A quadrilateral in the magnetic field B = 2.5

The vertices are (0, 0), (5, 0), (8, 1) and (6, 3). Bound the lowest eigenvalue λ₁ of the continuum (−i∇ − A)², with curl A = B and hard walls.

Bounds, including that on |A|, are rounded outwards (lower ones down, upper ones up). Percentages come from the printed bounds.

The flux is 2.5×11.5/2π = 4.58 quanta. Take A = B(0.2x − 0.8y + 0.1, 0.2x − 0.2y − 0.8).

corner | A/B | squared
(0, 0) | (0.1, −0.8) | 0.65
(5, 0) | (1.1, 0.2) | 1.25
(8, 1) | (0.9, 0.6) | 1.17
(6, 3) | (−1.1, −0.2) | 1.25

So |A| ≤ 1.12B, and by the triangle inequality no √λₙ moves faster than 1.12 per unit of B. If the bound so carried for level n exceeds Ritz value n − 1, Lehmann–Goerisch restores tight lower bounds below n. Each step thus spends at least one level. At B = 0, where Lehmann–Goerisch starts the chain from Liu's bound on a higher level, 2.4846 ≤ λ₁ ≤ 2.4847. Each row carries one bound to the next field, checks it against the Ritz value below it, and encloses λ₁ there.

at the old B | new B | carried bound | Ritz | λ₁
λ₃₁ ≥ 43.21 | 0.02 | (√43.21 − 0.0224)² ≥ 42.91 | λ₃₀ ≤ 42.20 | 2.484 to 2.485
λ₂₆ ≥ 37.05 | 0.04 | (√37.05 − 0.0224)² ≥ 36.77 | λ₂₅ ≤ 35.51 | 2.484 to 2.485
λ₂₅ ≥ 35.01 | 0.06 | (√35.01 − 0.0224)² ≥ 34.74 | λ₂₄ ≤ 33.50 | 2.485 to 2.486
λ₂₂ ≥ 31.79 | 0.08 | (√31.79 − 0.0224)² ≥ 31.53 | λ₂₁ ≤ 30.38 | 2.485 to 2.486
λ₂₁ ≥ 29.99 | 0.1 | (√29.99 − 0.0224)² ≥ 29.74 | λ₂₀ ≤ 28.91 | 2.485 to 2.486
λ₂₀ ≥ 28.50 | 0.12 | (√28.50 − 0.0224)² ≥ 28.26 | λ₁₉ ≤ 27.90 | 2.486 to 2.487
λ₁₈ ≥ 27.11 | 0.2 | (√27.11 − 0.0896)² ≥ 26.18 | λ₁₇ ≤ 25.39 | 2.489 to 2.490
λ₁₇ ≥ 25.18 | 0.26 | (√25.18 − 0.0672)² ≥ 24.51 | λ₁₆ ≤ 24.08 | 2.493 to 2.494
λ₁₆ ≥ 23.86 | 0.34 | (√23.86 − 0.0896)² ≥ 22.99 | λ₁₅ ≤ 22.72 | 2.499 to 2.500
λ₁₅ ≥ 22.49 | 0.44 | (√22.49 − 0.112)² ≥ 21.44 | λ₁₄ ≤ 21.07 | 2.509 to 2.510
λ₁₄ ≥ 20.94 | 0.52 | (√20.94 − 0.0896)² ≥ 20.12 | λ₁₃ ≤ 19.93 | 2.518 to 2.519
λ₁₃ ≥ 19.81 | 0.62 | (√19.81 − 0.112)² ≥ 18.82 | λ₁₂ ≤ 18.62 | 2.533 to 2.534
λ₁₂ ≥ 18.51 | 0.74 | (√18.51 − 0.1344)² ≥ 17.37 | λ₁₁ ≤ 17.26 | 2.553 to 2.554
λ₁₁ ≥ 17.12 | 0.78 | (√17.12 − 0.0448)² ≥ 16.75 | λ₁₀ ≤ 16.51 | 2.561 to 2.562
λ₁₀ ≥ 16.46 | 0.94 | (√16.46 − 0.1792)² ≥ 15.03 | λ₉ ≤ 14.89 | 2.596 to 2.597
λ₉ ≥ 14.83 | 1.08 | (√14.83 − 0.1568)² ≥ 13.64 | λ₈ ≤ 13.48 | 2.631 to 2.632
λ₈ ≥ 13.44 | 1.28 | (√13.44 − 0.224)² ≥ 11.84 | λ₇ ≤ 11.66 | 2.690 to 2.691
λ₇ ≥ 11.63 | 1.42 | (√11.63 − 0.1568)² ≥ 10.58 | λ₆ ≤ 10.46 | 2.736 to 2.737
λ₆ ≥ 10.44 | 1.6 | (√10.44 − 0.2016)² ≥ 9.177 | λ₅ ≤ 9.089 | 2.803 to 2.804
λ₅ ≥ 9.074 | 1.78 | (√9.074 − 0.2016)² ≥ 7.900 | λ₄ ≤ 7.860 | 2.877 to 2.878
λ₄ ≥ 7.844 | 2.1 | (√7.844 − 0.3584)² ≥ 5.964 | λ₃ ≤ 5.880 | 3.026 to 3.027
λ₃ ≥ 5.876 | 2.4 | (√5.876 − 0.336)² ≥ 4.359 | λ₂ ≤ 4.325 | 3.184 to 3.185
λ₂ ≥ 4.319 | 2.5 | (√4.319 − 0.112)² ≥ 3.866 | λ₁ ≤ 3.242 | 3.24146 to 3.24164

After 23 steps with 691 quintic functions (8.5 s), 3.24146 ≤ λ₁ ≤ 3.24164, a width of 0.024% of the magnetic shift, which is about 3.24164 − 2.4846 = 0.75704. The Landau bound λ₁ ≥ B reaches 77% of λ₁, and the diamagnetic bound, which is the field-free 2.4846, reaches 77%. Uncertified, the field-free state has the position covariance C ≈ [0.529, 0.109; 0.109, 0.204], so its shift B² det C/tr C ≈ 0.819 in the best linear gauge is 1.08 times the true one.